Sums of squares for a spin-½ chain with XXZ, ZXX and Z terms

Each site n ∈ ℤ has a spin ½, with Pauli matrices Xₙ, Yₙ, Zₙ, and

H = Σₙ [XₙXₙ₊₁Zₙ₊₂ + ZₙXₙ₊₁Xₙ₊₂ − 0.5 Zₙ].

Bound the ground-state energy per site, e, by writing H as a constant plus squares.

Bounds are rounded outwards (lower ones down, upper ones up). Gaps come from the printed numbers.

Term by term, e ≥ −2.5. Anticommuting terms do better, with a term shared among its translates where that helps: (0.5X₁X₂Z₃ + 0.5X₂X₃Z₄ − 0.5Z₂)² = 0.75 and ((1/3)Z₁X₂X₃ + (1/3)Z₂X₃X₄ + (1/3)Z₃X₄X₅)² = 1/3, so e ≥ −√0.75 − √(1/3) ≥ −1.444.

A square A†A has a nonnegative mean, and a Pauli string's lies in [−1, 1]. Write ≃ for equality once summed over translates.
A = 8 − 3Z₃ + 3X₁X₂Z₃ + 4X₂X₃Z₄ + 4X₃X₄Z₅ has A†A = 114 − 48Z₃ − 18X₁X₂ + 48X₁X₂Z₃ + 64X₂X₃Z₄ + 64X₃X₄Z₅ ≃ 114 − 48Z₁ − 18X₁X₂ + 176X₁X₂Z₃.
B = 8 − 3Z₃ + 2X₂X₃ + 3Z₁X₂X₃ + 4Z₂X₃X₄ + 3Z₃X₄X₅ has B†B = 111 + 12Z₁ − 48Z₃ + 32X₂X₃ − 18X₄X₅ + 48Z₁X₂X₃ + 64Z₂X₃X₄ + 48Z₃X₄X₅ ≃ 111 − 36Z₁ + 14X₁X₂ + 160Z₁X₂X₃.
The summand of H is then ≃ 0.0057 A†A + 0.0062 B†B − 1.338 − 0.0032 Z₁ + 0.0158 X₁X₂ − 0.0032 X₁X₂Z₃ + 0.008 Z₁X₂X₃, so e ≥ −1.338 − 0.0032 − 0.0158 − 0.0032 − 0.008 = −1.3682.

Matrix-product states of bond dimension χ give e ≤ −1.162 (χ = 2), −1.244 (χ = 4) and −1.248 (χ = 8 to 32). From its unrounded means, the best has ⟨A†A⟩ = 9.5 and ⟨B†B⟩ = 7.47. With their weights these contribute 0.054 + 0.046 = 0.100 to its excess of about 0.120 over −1.3682, and the leftover strings the rest. The best product state found has −1.076, which puts the correlation energy at about 0.172. Gaps to −1.248 below are fractions of that.

A semidefinite program finds the best squares built from all strings, of limited length, in a window of sites, with leftover terms of H bounded by their size:

most factors | most sites spanned | window | strings | e ≥ | gap | time
1 | 1 | 4 | 13 | −2.5 | 728% | 0.01 s
1 | 1 | 12 | 37 | −2.5 | 728% | 0.02 s
2 | 2 | 4 | 40 | −1.50001 | 147% | 0.02 s
2 | 2 | 10 | 112 | −1.481 | 135% | 0.1 s
2 | 3 | 6 | 100 | −1.358 | 64% | 0.08 s
3 | 3 | 4 | 112 | −1.50001 | 147% | 0.06 s
3 | 3 | 6 | 208 | −1.285 | 22% | 0.5 s
2 | 3 | 10 | 184 | −1.344 | 56% | 0.4 s
3 | 3 | 8 | 304 | −1.271 | 13% | 3 s
3 | 4 | 6 | 397 | −1.284 | 21% | 2 s

So −1.271 ≤ e ≤ −1.248. The lower bound comes from the row (3, 3, 8), by a separate certificate that is not printed.

uncertified mean | best row's optimum | trial state
XₙXₙ₊₁Zₙ₊₂ | −0.507 | −0.469
ZₙXₙ₊₁Xₙ₊₂ | −0.507 | −0.469
Zₙ | 0.515 | 0.622
XₙXₙ₊₁ | −0.381 | −0.437